Casimir bounds for Fe₆Cr₅ as an 11-site fragment of the body-centred cubic lattice

Sites 1, 3, 5, 8, 11 are Cr³⁺ (s = 3/2); sites 2, 4, 6, 7, 9, 10 are Fe³⁺ (s = 5/2). H = Σ J Sᵢ·Sⱼ over 17 bonds (model values, cm⁻¹):
J = 60 on 2–6, 2–7, 4–6, 4–7, 6–9, 6–10, 7–9, 7–10
J = −4 on 1–2, 1–4, 2–5, 3–7, 4–8, 5–9, 8–10, 9–11, 10–11
Bound E₀, the lowest of its 4.8×10⁷ energies, by splitting H into solvable pieces.

Bounds are rounded outwards (lower ones down, upper ones up). Gaps, the slack and its shares come from the printed numbers.

If H is a sum of pieces, E₀ is at least the sum of their lowest eigenvalues. S(A) sums the spins on the sites A, so S(A)² = Σ s(s+1) + 2Σ Sᵢ·Sⱼ. Two such spins of sizes a and b, coupled to c (written a ⊗ b → c), have S(A)·S(B) = [c(c+1) − a(a+1) − b(b+1)]/2. Images are under the 8 symmetries generated by (2 4)(5 8)(9 10) and (1 5)(4 9)(8 11).

Minimizing each bond, E₀ ≥ −9×4×(3/2)×(5/2) − 8×60×(5/2)×(5/2 + 1) = −4335. That would need S₆·S(2,4,9,10) = −4×8.75 = −35, below its minimum −27.5.

A star is a site with some of its neighbours. A linear program shares the couplings among stars:
  60 S₆·S(2,4,9,10) ≥ −60×(5/2)×(10 + 1) = −1650
  60 S₇·S(2,4,9,10) ≥ −60×(5/2)×(10 + 1) = −1650
  −4 S₁·S₂ ≥ −4×(3/2)×(5/2) = −15; likewise S₁·S₄, S₂·S₅, S₄·S₈, S₅·S₉, S₈·S₁₀, S₉·S₁₁ and S₁₀·S₁₁
  −4 S₃·S₇ ≥ −4×(3/2)×(5/2) = −15
So E₀ ≥ −1650 − 1650 − 8×15 − 15 = −3435. Bicliques such as S(6,7)·S(2,4,9,10) gain nothing.

Any state's mean energy bounds E₀ from above. A collinear state with 3, 6, 7 down satisfies every bond and gives −8×375 − 9×15 = −3135. In a coupled state Sᵢ acts as gᵢS(A) (projection theorem), with g = 1 at first. Joining A to B adds the energy K times the product S(A)·S(B), where K = Σ J gᵢgⱼ over the bonds between them:
  Align S(1,5,8,11) to 6: g = 1/4.
  Align S(2,4,9,10) to 10: g = 1/4.
  Align S(6,7) to 5: g = 1/2.
  S(2,4,9,10) with S(6,7), 10 ⊗ 5 → 5: product (30 − 110 − 30)/2 = −55, K = 8×60×(1/4)×(1/2) = 60, energy −3300; g scales by (110 − 55)/30 = 11/6 and −5/6.
  S(1,5,8,11) with S(2,4,6,7,9,10), 6 ⊗ 5 → 11: product (132 − 42 − 30)/2 = 30, K = −8×4×(1/4)×(11/24) = −11/3, energy −110; g scales by (42 + 30)/132 = 6/11 and 5/11.
  S(1,2,4…11) with S₃, 11 ⊗ 3/2 → 19/2: product (99.75 − 132 − 3.75)/2 = −18, K = −4×(−25/132) = 25/33, energy −150/11.
So E₀ ≤ −3300 − 110 − 150/11 = −37660/11, with S = 19/2.

method | certified E₀ | relative gap to −3425.00
17 bonds | ≥ −4335.0 | 27%
+ 85 stars | ≥ −3435.0 | 0.29%
+ 23 bicliques | ≥ −3435.0 | 0.29%
+ mixtures of S(A)², S(B)², S(A)·S(B) on pairs, ≤ 6 connected sites, stars or bicliques (<0.1 s) | ≥ −3435.0 | 0.29%
SDP, ⟨O†O⟩ ≥ 0 for O linear in the spins (15 moments, <0.1 s) | ≥ −4406.3 | 29%
SDP, O quadratic (272 moments, 0.1 s) | ≥ −3425.06 | 0.0018%
collinear | ≤ −3135.0 | 8.5%
coupled | ≤ −3423.6 | 0.041%
matrix-product state (80 multiplets kept, S = 19/2, 3 s) | ≤ −3425.00 | 0

Uncertified ⟨Sᵢ·Sⱼ⟩, averaged over images, in the matrix-product state (coupled state in brackets): 3.49 (3.44) on 1–2, −6.87 (−6.88) on 2–6, −6.87 (−6.88) on 2–7, 3.56 (3.41) on 3–7. The last split's slack, −3425 + 3435 = 10, divides among its pieces by how far their means in that state (from unrounded correlations) exceed their minima:
piece | mean | minimum | share with images
−4 S₁·S₂ | −13.974 | −15 | 82%
−4 S₃·S₇ | −14.24 | −15 | 8%
60 S₇·S(2,4,9,10) | −1649.43 | −1650 | 6%
60 S₆·S(2,4,9,10) | −1649.54 | −1650 | 5%
Rounding makes the shares total 101%.